Bound states of a waveguide junction with four leads

· · · · · · ← A →
· · · · · · · B ·
· C D E F · G H I
← J · · K L M N ·
· · · · · ↓ · · ·

A to N are unit squares. Each arrow continues its row or column to infinity. With hard walls, bound the eigenvalues λₙ of −∇² below the continuum.

Bounds are rounded outwards (lower ones down, upper ones up). Gaps and binding energies come from the printed numbers.

The leads are 1 wide, so the continuum's edge is π² = 9.869604. Hersch's method gives each shared border its own number p, and adds p∫ψ² over that border to the energy on one side and −p∫ψ² on the other, which changes nothing in total. Each piece then separates into intervals with these Robin coefficients at their ends (∞ at walls), and λ₁ is at least the lowest piece's level. The table gives each interval's two coefficients and its ground state, with rounded constants and coordinates measured within the piece, and adds up the exact levels, each rounded down.

piece | x ends: ground state | y ends: ground state | level ≥
A | (2.47, 2.47): cos(1.85x − 0.93) | (−0.9, ∞): sin(0.542(1−y)) | 3.43 + 0.29 = 3.72
B | (∞, ∞): sin(πx) | (−2.4, 0.9): cosh(2.42(1−y) + 0.39) | 9.86 − 5.85 = 4.01
C | (∞, −1.3): sinh(0.978x) | (1.5, ∞): sin(2.17(1−y)) | −0.96 + 4.72 = 3.76
D | (1.3, −2.4): cosh(2.41x + 0.60) | (∞, ∞): sin(πy) | −5.82 + 9.86 = 4.04
E | (2.4, −2.4): exp(2.4x) | (∞, ∞): sin(πy) | −5.76 + 9.86 = 4.10
F | (2.4, ∞): sin(2.36(1−x)) | (−1.5, ∞): sinh(1.29(1−y)) | 5.58 − 1.66 = 3.92
G | (∞, −0.3): sin(1.35x) | (−0.3, ∞): sin(1.35(1−y)) | 1.82 + 1.82 = 3.64
H | (0.3, 2.5): sin(1.31(1−x) + 0.48) | (0.6, 2.4): sin(1.43(1−y) + 0.54) | 1.72 + 2.04 = 3.76
I | (−2.5, ∞): sinh(2.46(1−x)) | (∞, ∞): sin(πy) | −6.08 + 9.86 = 3.78
J | (2.47, ∞): sin(2.38(1−x)) | (∞, −1.5): sinh(1.29y) | 5.64 − 1.66 = 3.98
K | (∞, −1.3): sinh(0.978x) | (∞, 1.5): sin(2.17y) | −0.96 + 4.72 = 3.76
L | (1.3, −1.4): cosh(1.41x + 1.6) | (2.47, ∞): sin(2.38(1−y)) | −1.98 + 5.64 = 3.66
M | (1.4, −0.1): sin(0.892x + 0.57) | (∞, 0.3): sin(1.74y) | 0.79 + 3.03 = 3.82
N | (0.1, ∞): sin(1.63(1−x)) | (∞, −0.6): sin(1.05y) | 2.66 + 1.10 = 3.76

The leads at A, J and L, with p = −2.47, have π² − 2.47² ≥ 3.76. So λ₁ ≥ 3.64.

Cutting off a lead 1.5 widths down with a Robin wall of coefficient κ leaves a tail that costs at least its threshold minus κ². So λₙ is at least the smaller of that and the cut region's n-th level, which finite elements bound by Lehmann–Goerisch. The same functions, with tails that decay at the rate κ, give upper bounds. Binding is the edge minus the upper bound.

n | κ | lower | upper | binding/edge | gap/binding
1 | 2.387 | 4.17022 | 4.17026 | 57.7% | 0.00070%
2 | 1.599 | 7.30998 | 7.31016 | 25.9% | 0.0070%
3 | 1.401 | 7.90559 | 7.90581 | 19.9% | 0.011%
4 | 1.172 | 8.49391 | 8.49430 | 13.9% | 0.028%
5 | 1.127 | 8.59668 | 8.59715 | 12.9% | 0.037%
6 | 0.6225 | 9.48160 | 9.48188 | 3.93% | 0.072%

Neumann cuts at the arrows' tails leave level 7 at or above 10.93, so exactly six levels lie below the edge. The maps give the trial probabilities in percent (uncertified), with the sign of ψ, or ± where both signs matter.

n = 1, with under 1% in the leads:
 ·  ·  ·  ·  ·  · <1  ·
 ·  ·  ·  ·  ·  ·  2  ·
<1 <1 <1 <1  · 21 34  1
<1  ·  · <1  1 22 19  ·

n = 2, with 9% in the leads:
  ·   ·   ·   ·   ·   ·  −2   ·
  ·   ·   ·   ·   ·   ·  −3   ·
 <1  <1  +1  +5   ·  ±1 −11  −1
 <1   ·   · +14 +39 +13  ±1   ·

n = 3, with 20% in the leads:
  ·   ·   ·   ·   ·   · +49   ·
  ·   ·   ·   ·   ·   · +16   ·
 <1  <1  <1  +2   ·  −1  +2  <1
 <1   ·   ·  +4  +4  −1  −1   ·

n = 4, with 11% in the leads (rounding makes the sum 101%):
  ·   ·   ·   ·   ·   ·  −2   ·
  ·   ·   ·   ·   ·   ·  ±1   ·
+30 +10  +3  +4   ·  ±1  +4  +1
+29   ·   ·  +2  <1  −3  <1   ·

n = 5, with 7% in the leads:
  ·   ·   ·   ·   ·   ·  −7   ·
  ·   ·   ·   ·   ·   ·  ±3   ·
 −7  −1  +2 +10   ·  −3 +19  +4
 −8   ·   · +11  ±3 −13  ±2   ·

n = 6, with 18% in the leads:
  ·   ·   ·   ·   ·   ·  +1   ·
  ·   ·   ·   ·   ·   ·  −2   ·
 <1  +2 +15 +26   ·  +1  −7  −2
 −1   ·   ·  +6 −14  ±3  +2   ·